A moment bootstrap for the t–J model on the honeycomb lattice at n = 3/8

Spin-½ electrons move on an infinite two-dimensional lattice with sites A and B in each cell, and the operators c are projected so that no site is doubly occupied. Each cell's bonds, with the far end's cell offset in brackets, are A–B, B–A(1,0), B–A(0,1). Each site has three bonds.

  H = Σ_bonds [−t T_ij + J(S_i·S_j − (1/4) n_i n_j)],

with T_ij = Σ_σ (c†_iσ c_jσ + h.c.), n_i = n_i↑ + n_i↓ and S_i the spin at i. Here t = 1 and J = 2. There are n = 3/8 electrons per site, or 3/4 per cell, and e is the ground-state energy per site. Which families of operators raise the lower bound on e most?

Bounds on e are rounded outwards (lower ones down, upper ones up), and a tiny safety margin can shift even round values. Gaps and percentages come from the rounded bounds.

For any operators O_a, the matrix ⟨O_a† O_b⟩ is positive semidefinite. The expectation values (moments) of a ground state averaged over the symmetries of H obey this. So the least energy of all symmetric moments that do, and that have the given density, is a lower bound, which a sum of squares certifies. Sites are named by position, so B10 is site B of cell (1,0). The equation of motion
  [c↑(A11), H] = −[c↑(B01) + c↑(B10) + c↑(B11)] − 0.5 [n(B01) + n(B10) + n(B11)] c↑(A11) + ([S(B01) + S(B10) + S(B11)]·σ c(A11))↑ + 0.5 n(A11) [c↑(B01) + c↑(B10) + c↑(B11)] − (S(A11)·σ [c(B01) + c(B10) + c(B11)])↑
suggests which O to try, with σ the Pauli matrices.

Positive density matrices on single bonds, kept throughout, give e ≥ −1.1251. At that optimum the amplitudes g = ⟨c†_i↑ c_j↑⟩ around a site have Σg² = 3 × 0.035² ≈ 0.004, within Pauli's limit ⟨n↑⟩(1 − ⟨n↑⟩) = 0.1875 × 0.8125 ≈ 0.152. Operators are taken from windows: those of radius 0 to 5, counted in bonds, around the sites A00 B00 hold 2, 6, 14, 24, 38 and 54 sites. Taking as O every c_i and c†_i in the largest window gains nothing at this precision. That optimum has Σg² = 3 × 0.0105² ≈ 0.0003. The site is empty, spin up or spin down with probabilities 0.625, 0.1875 and 0.1875, and Cauchy–Schwarz limits Σg² to 0.625 × 0.1875 ≈ 0.117.

Upper bounds come from trial states. Uncorrelated sites, filled at random, have energy −27/256. A Fermi sea with one fixed spin direction on each site (a net spin of 0.19 per site) gives e ≤ −0.6975. Separate strips holding 11/12 of the bonds, in matrix-product states of bond dimension 120, give e ≤ −0.8451. A gap is the distance from a lower bound to −0.8451, relative to the energy −27/256 + 0.8451 ≈ 0.7396 gained over the uncorrelated sites.

Each round now tries every remaining family and keeps the best. One-site operators fill the window of radius 4, and the others that of radius 3, which has 27 bonds. Here a pair i, j is a bond; a triple i, j, k is any three connected sites; l is two bonds from i; ñ_i = n_i − 2/3. Adjoints and all spin components are included. The 5-site ρ is the density matrix of the sites A01 B01 A10 B10 A11. A ground state also has ⟨[H, O]⟩ = 0, which is tried for number-conserving O of low degree whose equation needs no new moments. Trials above a size limit were skipped. Each entry is the rise of the rounded lower bound, in percent of the distance 0.2800 from −1.1251 to the upper bound, and 0 stands for anything under 0.05.
family | new moments at first | round 1 | round 2 | round 3 | round 4
{n_i, S_i, c†_i c_j} | 172 | 0 | 8.4 | 0 | 0
c_i c_j | 40 | 0 | 0 | 0 | 0
ñ_i c_j | 126 | 0 | 14.0 | kept | kept
S_i c_j | 187 | 42.7 | kept | kept | kept
S_i S_j | 59 | 0 | 0 | 0 | 0
c_i c_j c_k | 249 | 0 | 0 | 2.3 | 0.1
S_i c_l | 492 | 0 | 3.6 | 3.6 | not tried
5-site ρ | 242 | 38.0 | 13.0 | 4.0 | kept
⟨[H, O]⟩ = 0 | 0 | no equations | no equations | 0 | 0
Once S_i c_j is in, the gain from ñ_i c_j grows from 0% to 14.0%. Once S_i c_j is in, the gain from {n_i, S_i, c†_i c_j} grows from 0% to 8.4%. Most of what 5-site ρ offered in round 2 is also supplied by ñ_i c_j.

In the ladder each row adds to those above it. The last columns are some uncertified means at one optimum. Sums and limits use their unrounded values.
added | moments | largest matrix | seconds for this solve alone | lower bound | gap | T_ij | S_i·S_j | n_i n_j | Σg² | its Cauchy–Schwarz limit
bonds only | 4 | 2 | <0.1 | −1.1251 | 38% | 0.140 | −0.229 | 0.305 | 0.004 | 0.117
c_i | 35 | 54 | <0.1 | −1.1251 | 38% | 0.042 | −0.265 | 0.354 | 0.0003 | 0.117
S_i c_j | 222 | 108 | 0.8 | −1.0055 | 22% | 0.461 | −0.069 | 0.144 | 0.040 | 0.117
ñ_i c_j | 440 | 162 | 3 | −0.9664 | 16% | 0.438 | −0.069 | 0.135 | 0.036 | 0.117
5-site ρ | 648 | 162 | 4 | −0.9552 | 15% | 0.453 | −0.061 | 0.122 | 0.038 | 0.117
c_i c_j c_k | 872 | 162 | 9 | −0.9548 | 15% | 0.452 | −0.062 | 0.122 | 0.038 | 0.117
all the others at once | 2126 | 258 | 39 | −0.9497 | 14% | 0.446 | −0.061 | 0.129 | 0.037 | 0.117
A spin with three neighbours has Σ_j S_i·S_j ≥ −1.25. In the row 'c_i', a site holds a spin with probability 0.375, which allows −0.469, yet the sum is −0.796. The later rows respect this to 0.01.

From the bound −0.9548 after round 4, leaving out c_i costs 0.0559; S_i c_j costs 0.0498; ñ_i c_j costs 0.0143; 5-site ρ costs 0.0051; c_i c_j c_k costs 0.0004.

The gap 0.1046 of the best bound splits among the terms of H by the difference of their uncertified means:
term | coefficient per site | mean in the bound | in the best trial state | part of the gap
T_ij | −1.5 | 0.4464 | 0.4188 | 0.0414
S_i·S_j | 3 | −0.0610 | −0.0446 | 0.0492
n_i n_j | −0.75 | 0.1294 | 0.1108 | 0.0140

Result: −0.9497 ≤ e ≤ −0.8451, a gap of 14%. The best mean-field energy found, −0.6975, is too high by 0.1476 to 0.2522.